Excited levels of a sum of two powers, bounded by tangent power laws

In the continuum in three dimensions, H = −∇² + V(r) (ħ = 1, mass ½), with V(r) = r − 4/r^(3/2). A level (n,ℓ) has n radial nodes and angular momentum ℓ. Bound (0,5), (1,4), (2,2), (3,1), (0,6), (2,3), (6,0), (0,12) and (0,20), with errors relative to each level's kinetic energy.

Bounds are rounded outwards (lower ones down, upper ones up). Errors and gaps come from the printed numbers.

Here V′ = 6/r^(5/2) + 1 is positive, and V″ = −15/r^(7/2). If V is a convex function of h(r), each tangent c + a h lies below V and bounds every level from below, by min–max. Concavity gives upper bounds. Any contact radius t is valid. The tables round the best t, and give the tangent's a and c, the level in the potential a h, and the bound that results. Errors are measured from the middle of the node count's intervals, in the last table.

For h = r², rV″ − V′ = −21/r^(5/2) − 1 is negative, so V is concave in h. Then a = 3/t^(7/2) + 0.5/t and c = 0.5t − 7/t^(3/2). The oscillator gives E ≤ c + M√a, with M = 4n + 2ℓ + 3. This is best where t³V′ = 6√t + t³ equals 0.5M².
level | M | t | a | c | level of a h | upper | error
(0,5) | 13 | 4.2 | 0.13881 | 1.2867 | 4.8434 | 6.14 | 6.4%
(1,4) | 15 | 4.6 | 0.12307 | 1.590 | 5.262 | 6.86 | 16%
(2,2) | 15 | 4.6 | 0.12307 | 1.590 | 5.262 | 6.86 | 29%
(3,1) | 17 | 5.1 | 0.108054 | 1.9422 | 5.5882 | 7.54 | 39%
(0,6) | 15 | 4.6 | 0.12307 | 1.590 | 5.262 | 6.86 | 5.1%
(2,3) | 17 | 5.1 | 0.108054 | 1.9422 | 5.5882 | 7.54 | 23%
(6,0) | 27 | 7 | 0.07473 | 3.122 | 7.381 | 10.51 | 52%
(0,12) | 27 | 7 | 0.074734 | 3.1220 | 7.3811 | 10.504 | 2.3%
(0,20) | 43 | 9.7 | 0.052602 | 4.6183 | 9.8621 | 14.481 | 1.3%

For h = −1/r^(3/2), rV″ + 5V′/2 = 2.5 is positive, so V is convex in h. Then a = 4 + 2t^(5/2)/3 and c = 5t/3. By scaling, E ≥ c + ε a⁴, where ε is a node-count bound for −∇² − 1/r^(3/2).
level | ε | t | a | c | level of a h | lower | error
(0,5) | −0.0000026274 | 3.8 | 22.77 | 6.333 | −0.706 | 5.62 | 15%
(1,4) | −0.0000036803 | 3.7 | 21.56 | 6.167 | −0.795 | 5.37 | 41%
(2,2) | −0.00002039 | 2.9 | 13.55 | 4.833 | −0.687 | 4.14 | 68%
(3,1) | −0.00003862 | 2.6 | 11.267 | 4.333 | −0.622 | 3.71 | 79%
(0,6) | −0.0000010193 | 4.3 | 29.56 | 7.167 | −0.778 | 6.38 | 13%
(2,3) | −0.0000054596 | 3.5 | 19.28 | 5.833 | −0.754 | 5.07 | 64%
(6,0) | −0.00001383 | 3.1 | 15.28 | 5.167 | −0.754 | 4.41 | 93%
(0,12) | −0.000000023398 | 6.8 | 84.386 | 11.333 | −1.186 | 10.14 | 7.7%
(0,20) | −0.0000000012827 | 9.5 | 189.45 | 15.833 | −1.652 | 14.18 | 4.8%

For h = r, V″ = −15/r^(7/2) is negative, so V is concave in h. Then a = 6/t^(5/2) + 1 and c = −10/t^(3/2). By scaling, E ≤ c + ε a^(2/3), where ε is a node-count bound for −∇² + r.
level | ε | t | a | c | level of a h | upper | error
(0,5) | 6.4931 | 4.1 | 1.17628 | −1.2045 | 7.2353 | 6.031 | 2.0%
(1,4) | 6.9993 | 4.5 | 1.1397 | −1.048 | 7.637 | 6.59 | 5.5%
(2,2) | 6.8689 | 4.4 | 1.1477 | −1.083 | 7.530 | 6.45 | 15%
(3,1) | 7.4057 | 4.8 | 1.11886 | −0.9509 | 7.9815 | 7.04 | 24%
(0,6) | 7.156 | 4.6 | 1.13221 | −1.0136 | 7.7736 | 6.760 | 1.3%
(2,3) | 7.5047 | 4.8 | 1.1189 | −0.951 | 8.088 | 7.14 | 9.0%
(6,0) | 10.041 | 6.6 | 1.0536 | −0.590 | 10.397 | 9.81 | 36%
(0,12) | 10.645 | 7 | 1.046281 | −0.53995 | 10.97096 | 10.4311 | 0.27%
(0,20) | 14.553 | 9.6 | 1.021012 | −0.33620 | 14.75615 | 14.4200 | 0.091%

A validated node count gives the true levels. They are shown with the gap between the best bounds above, the uncertified kinetic energy and mean radius, and the local power 1 + rV″/V′ there:
level | E between | envelope gap | ⟨T⟩ | ⟨r⟩ | power
(0,5) | 5.9832 and 5.9833 | 17% | 2.44 | 4.08 | 0.62
(1,4) | 6.444 and 6.445 | 46% | 2.64 | 4.39 | 0.68
(2,2) | 6.037 and 6.038 | 83% | 2.79 | 4.18 | 0.64
(3,1) | 6.274 and 6.275 | 103% | 3.24 | 4.41 | 0.68
(0,6) | 6.7259 and 6.7260 | 15% | 2.61 | 4.56 | 0.70
(2,3) | 6.882 and 6.883 | 73% | 2.85 | 4.70 | 0.72
(6,0) | 8.316 and 8.317 | 129% | 4.20 | 5.83 | 0.83
(0,12) | 10.42120 and 10.42121 | 8.0% | 3.66 | 6.99 | 0.89
(0,20) | 14.41554 and 14.41555 | 4.9% | 4.92 | 9.63 | 0.95

Of the eight steps between these levels in order of energy, the envelopes prove (6,0) < (0,12) and (0,12) < (0,20). Concavity in r² itself (Baumgartner–Grosse–Martin) puts (2,2) below (1,4), (1,4) below (0,6) and (3,1) below (2,3), in fact by 0.41, 0.28 and 0.61.